The transverse-field Ising model on a polyhedron of 16 triangles and 6 quadrilaterals, at Γ = 1

With Pauli matrices on 16 sites, H = C − Γ Σ Xᵢ and C = Σ J ZᵢZⱼ over 36 bonds:
J = 1 on the path 1–2–…–16, 1–3, 1–4, 1–15, 2–8, 2–15, 3–8, 4–6, 4–13, 4–16, 5–7, 5–12, 6–8, 7–12, 8–10, 9–11, 9–12, 10–15, 11–15, 12–14, 13–16, 14–16
Bound the lowest energy E₀.

Bounds are rounded outwards (lower ones down, upper ones up), and the values g(b) are rounded down before they are summed. Errors come from the printed bounds.

C is least, −12, in 1862 configurations, such as {4,8,12,15} down, which frustrates 1–2, 1–3, 2–3, 5–6, 5–7, 6–7, 9–10, 9–11, 10–11, 13–14, 13–16, 14–16. So −12 − 16×1 = −28 ≤ E₀ ≤ −16, the energy with every X = 1. Give each site half of its bonds' energy, of size at most ½Σ|J|. Xᵢ anticommutes with that, so E₀ ≥ −12×√(1² + 2²) − 4×√(1² + 3²) ≥ −39.482. That ignores frustration. Sharing out only 0.15C, and bounding the rest by C's minimum, E₀ ≥ −0.85×12 − 12×√(1² + 0.3²) − 4×√(1² + 0.45²) ≥ −27.115.

No off-diagonal element is positive, so E₀ ≥ min Hψ/ψ over configurations, for any ψ > 0 (Barta). Take ψ = r^(C/2) with r = 0.75. If flipping site i raises C by 2bᵢ, then Hψ/ψ = Σ g(bᵢ) with g(b) = −b/2 − 0.75ᵇ, which is at least −3.178 at b = 6, −2.317 at 4, −1.563 at 2, −1 at 0, −0.778 at −2, −1.161 at −4, −2.619 at −6. The worst configuration at each value of C:
C | configurations | down spins of the worst | Hψ/ψ
−12 | 1862 | {4,8,12,15} | 4g(6) + 12g(0) ≥ −24.712
−8 | 8232 | {1,5,8,11,13} | g(6) + 4g(4) + 8g(0) + 3g(−2) ≥ −22.78
−4 | 15,624 | {1,4,8,12} | 2g(6) + g(4) + 2g(2) + 6g(0) + 4g(−2) + g(−4) ≥ −22.072
0 | 17,248 | {4,8,12} | 3g(6) + 6g(0) + 6g(−2) + g(−6) ≥ −22.821
4 | 12,582 | {3,4,7,9} | 3g(4) + g(2) + 4g(0) + 6g(−2) + g(−4) + g(−6) ≥ −20.962
8 | 6384 | {1,4,8} | g(6) + g(4) + 2g(2) + 2g(0) + 6g(−2) + 3g(−4) + g(−6) ≥ −21.391
12 | 2464 | {4,8} | 2g(6) + 2g(0) + 8g(−2) + 2g(−4) + 2g(−6) ≥ −22.14
16 | 864 | {2,4} | g(6) + g(4) + 2g(0) + 4g(−2) + 7g(−4) + g(−6) ≥ −21.353
20 | 210 | {3,6} | 2g(4) + 6g(−2) + 6g(−4) + 2g(−6) ≥ −21.506
24 | 40 | {4} | g(6) + 6g(−2) + 6g(−4) + 3g(−6) ≥ −22.669
28 | 24 | {1} | g(4) + 2g(−2) + 11g(−4) + 2g(−6) ≥ −21.882
36 | 2 | {} | 12g(−4) + 4g(−6) ≥ −24.408
So Barta's bound is E₀ ≥ −24.712.

The eigenvector certifies −21.88613 ≤ E₀ ≤ −21.88612. It has mean X ≈ 0.77, and weight ≈ 0.55 on the 1862 minima of C. Optimized Barta and Rayleigh bounds, with sizes counted after symmetry, and errors from that upper end relative to the 5.88612 that it gains below −16:
  log ψ ∝ C (1 parameter): −24.708 (48%) and −21.687 (3.4%)
  a weight per bond (2 parameters): −23.893 (34%) and −21.737 (2.5%)
  + ZᵢZⱼ at distance 2 (7 parameters, 0.1 s): −22.768 (15%) and −21.858 (0.48%)
  + all ZᵢZⱼ (9 parameters): −22.673 (13%) and −21.866 (0.34%)
  + any function of each bᵢ (15 parameters, 0.3 s): −22.184 (5.1%) and −21.8818 (0.073%)
Minimizing ⟨H⟩ subject only to ⟨O†O⟩ ≥ 0 needs no enumeration. It gives −23.211 (23%; 29 moments) with O spanned by 1 and single Paulis, −23.135 (21%; 77 moments) with bond ZZ too and −22.000 (1.9%; 618 moments, 3 s) with all bond strings.

The two simple lower bounds at other fields, each retuned, with wC shared out among the sites and the rest bounded by C's minimum:
Γ | w | anticommutation ≥ | r | Barta ≥ | E₀ ≤
0.25 | 0.05 | −15.80 | 0.59 | −15.05 | −13.93
3 | 0.45 | −57.35 | 0.8726 | −53.30 | −50.53
10 | 1 | −164.14 | 0.9538 | −162.13 | −160.84